Borromean windows of AAABB and its parts, in Gaussian wells

Particles move in the three-dimensional continuum at zero total momentum, with H = Σkᵢpᵢ² + gΣxᵢⱼ v(rᵢⱼ), p = −i∇ and v(r) = −exp(−r²). Here k = ħ²/2m is 1/5 for A and 1 for B, and x is 0.27 for AA, 1 for AB and 0.83 for BB. Like particles are bosons. For AAA, AAB, ABB, AAAB, AABB and AAABB, numbered as written, bound the critical g above which H has negative spectrum. Which can be bound while none of their parts is?

Bounds are rounded outwards (lower ones down, upper ones up), which can only narrow a proved window. The table's ratios come from the printed bounds, and are also rounded outwards.

Counting nodes at zero energy shows that p² + gv first binds at g₀ ∈ [2.684, 2.6841]. So a pair binds at g₀(kᵢ + kⱼ)/x, which is in [3.976, 3.977] for AA, [3.220, 3.221] for AB and [6.467, 6.468] for BB.
If the kinetic energy T is at least Σaᵢⱼpᵢⱼ², with each pᵢⱼ conjugate to rᵢⱼ, then H ≥ 0 for g ≤ g₀ min(a/x). The naive shares (kᵢ + kⱼ)/(number of bodies − 1) drop each pair's overall motion, and Hall and Post's (kᵢ + kⱼ)(mᵢ + mⱼ)/Σm do not. Better still, take a simplex with squared edges Dᵢⱼ, put (Dⱼₗ − Dᵢₗ)/2Dᵢⱼ of each spectator's pₗ into pᵢⱼ, match T whenever pᵢ = −pⱼ and the rest vanish, and tune D until a is nearly proportional to x. Shares and their equations are exact rationals, used unrounded, and decimals of a/x are rounded down. In the other direction, a trial state has negative energy above g = ⟨T⟩/⟨−Σxv⟩.

AAA. For AA, the naive a/x = 20/27 gives 1.988, and Hall and Post's 0.9876 gives 2.650. A Gaussian with ⟨r²⟩ ≈ 3.00 has ⟨T⟩ ≤ 0.6001 and ⟨Σxv⟩ ≤ −0.1558, so its energy is negative from g = 3.852.

AAB. For AA and AB, the naive a/x = (20/27, 3/5) gives 1.610, and Hall and Post's (1.346, 0.6545) gives 1.756. Edges D₁₂ = 17 and D₁₃ = 25 give p₁₂ = (p₁ − p₂)/2 and p₁₃ = (p₁ − p₃)/2 + (4/25)p₂. Matching needs
a₁₂ + 0.2312 a₁₃ = 0.4
(1/4) a₁₂ + 1.4356 a₁₃ = 1.2
so T ≈ 0.2154 p₁₂² + 0.7984 (p₁₃² + p₂₃²). Now a/x ≥ (0.7978, 0.7983), and nothing binds up to 2.141. A Gaussian with ⟨r²⟩ ≈ (2.26, 3.17) has ⟨T⟩ ≤ 1.348 and ⟨Σxv⟩ ≤ −0.4319, so its energy is negative from g = 3.122.

ABB. For AB and BB, the naive a/x = (3/5, 1.204) gives 1.610, and Hall and Post's (36/35, 0.6884) gives 1.847. Edges D₁₂ = 12 and D₂₃ = 19 give p₁₂ = (p₁ − p₂)/2 + (7/24)p₃ and p₂₃ = (p₂ − p₃)/2. Matching needs
1.0434 a₁₂ + (1/4) a₂₃ ≈ 1.2
1.2535 a₁₂ + a₂₃ ≈ 2
so T ≈ 0.9589 (p₁₂² + p₁₃²) + 0.7981 p₂₃². Now a/x ≥ (0.9588, 0.9615), and nothing binds up to 2.573. A Gaussian with ⟨r²⟩ ≈ (2.75, 4.28) has ⟨T⟩ ≤ 1.988 and ⟨Σxv⟩ ≤ −0.5286, so its energy is negative from g = 3.761.

AAAB. For AA and AB, the naive a/x = (0.4938, 2/5) gives 1.073, and Hall and Post's (25/27, 9/20) gives 1.207. Edges D₁₂ = 17 and D₁₄ = 24 give p₁₂ = (p₁ − p₂)/2 and p₁₄ = (p₁ − p₄)/2 + (7/48)(p₂ + p₃). Matching needs
(3/2) a₁₂ + 0.2509 a₁₄ ≈ 0.4
(1/2) a₁₂ + 1.8342 a₁₄ ≈ 1.2
so T ≈ 0.1648 (p₁₂² + p₁₃² + p₂₃²) + 0.6093 (p₁₄² + p₂₄² + p₃₄²). Now a/x ≥ (0.6102, 0.6093), and nothing binds up to 1.635. A Gaussian with ⟨r²⟩ ≈ (2.42, 3.26) has ⟨T⟩ ≤ 1.725 and ⟨Σxv⟩ ≤ −0.7233, so its energy is negative from g = 2.385.

AABB. For AA, AB and BB, the naive a/x = (0.4938, 2/5, 0.8032) gives 1.073, and Hall and Post's (1.234, 3/5, 0.4016) gives 1.077. Edges D₁₂ = 37, D₁₃ = 63 and D₃₄ = 94 give p₁₂ = (p₁ − p₂)/2, p₁₃ = (p₁ − p₃)/2 + (13/63)p₂ + (31/126)p₄ and p₃₄ = (p₃ − p₄)/2. Matching needs
a₁₂ + 0.3449 a₁₃ ≈ 0.4
(1/4) a₁₂ + 1.5650 a₁₃ + (1/4) a₃₄ ≈ 1.2
2.2263 a₁₃ + a₃₄ ≈ 2
so T ≈ 0.1756 p₁₂² + 0.6506 (p₁₃² + p₁₄² + p₂₃² + p₂₄²) + 0.5516 p₃₄². Now a/x ≥ (0.6503, 0.6506, 0.6645), and nothing binds up to 1.745. A Gaussian with ⟨r²⟩ ≈ (1.88, 3.01, 4.40) has ⟨T⟩ ≤ 2.442 and ⟨Σxv⟩ ≤ −0.9543, so its energy is negative from g = 2.559.

AAABB. For AA, AB and BB, the naive a/x = (10/27, 3/10, 0.6024) gives 0.805, and Hall and Post's (0.8714, 0.4235, 0.2834) gives only 0.760. Edges D₁₂ = 39, D₁₄ = 63 and D₄₅ = 91 give p₁₂ = (p₁ − p₂)/2, p₁₄ = (p₁ − p₄)/2 + (4/21)(p₂ + p₃) + (2/9)p₅ and p₄₅ = (p₄ − p₅)/2. Matching needs
(3/2) a₁₂ + 0.3832 a₁₄ ≈ 0.4
(1/2) a₁₂ + 2.0327 a₁₄ + (1/4) a₄₅ ≈ 1.2
(169/54) a₁₄ + a₄₅ = 2
so T ≈ 0.1377 (p₁₂² + p₁₃² + p₂₃²) + 0.5048 (p₁₄² + p₁₅² + p₂₄² + p₂₅² + p₃₄² + p₃₅²) + 0.4201 p₄₅². Now a/x ≥ (0.5099, 0.5048, 0.5061), and nothing binds up to 1.354. A Gaussian with ⟨r²⟩ ≈ (2.07, 3.13, 4.42) has ⟨T⟩ ≤ 2.840 and ⟨Σxv⟩ ≤ −1.431, so its energy is negative from g = 1.985.

Sums of correlated Gaussians (their number and time in brackets) give upper bounds. The last column is the critical g relative to the g at which one of the cluster's pairs first binds, so it is at most 1.
cluster | critical g ≥ | ≤, small basis | ≤, large basis | ratio
AAA | 2.650 | 3.160 (8, 0.3 s) | 3.157 (32, 2.2 s) | [0.666, 0.795]
AAB | 2.141 | 2.566 (8, 0.1 s) | 2.556 (32, 1.1 s) | [0.664, 0.794]
ABB | 2.573 | 3.018 (8, 0.2 s) | 3.003 (32, 1 s) | [0.798, 0.933]
AAAB | 1.635 | 2.072 (6, 0.2 s) | 2.063 (28, 4.0 s) | [0.507, 0.641]
AABB | 1.745 | 2.197 (10, 0.4 s) | 2.191 (48, 7.4 s) | [0.541, 0.681]
AAABB | 1.354 | 1.761 (6, 0.8 s) | 1.753 (28, 15 s) | [0.420, 0.545]
AAA is bound with no bound part for 3.157 < g ≤ 3.976. AAB is bound with no bound part for 2.556 < g ≤ 3.220. ABB is bound with no bound part for 3.003 < g ≤ 3.220. AAAB is bound with no bound part for 2.063 < g ≤ 2.141. AABB has negative spectrum before any pair does, but AAB is only excluded up to 2.141, so which of them binds first is undecided. AAABB has negative spectrum before any pair does, but AAAB is only excluded up to 1.635, so which of them binds first is undecided.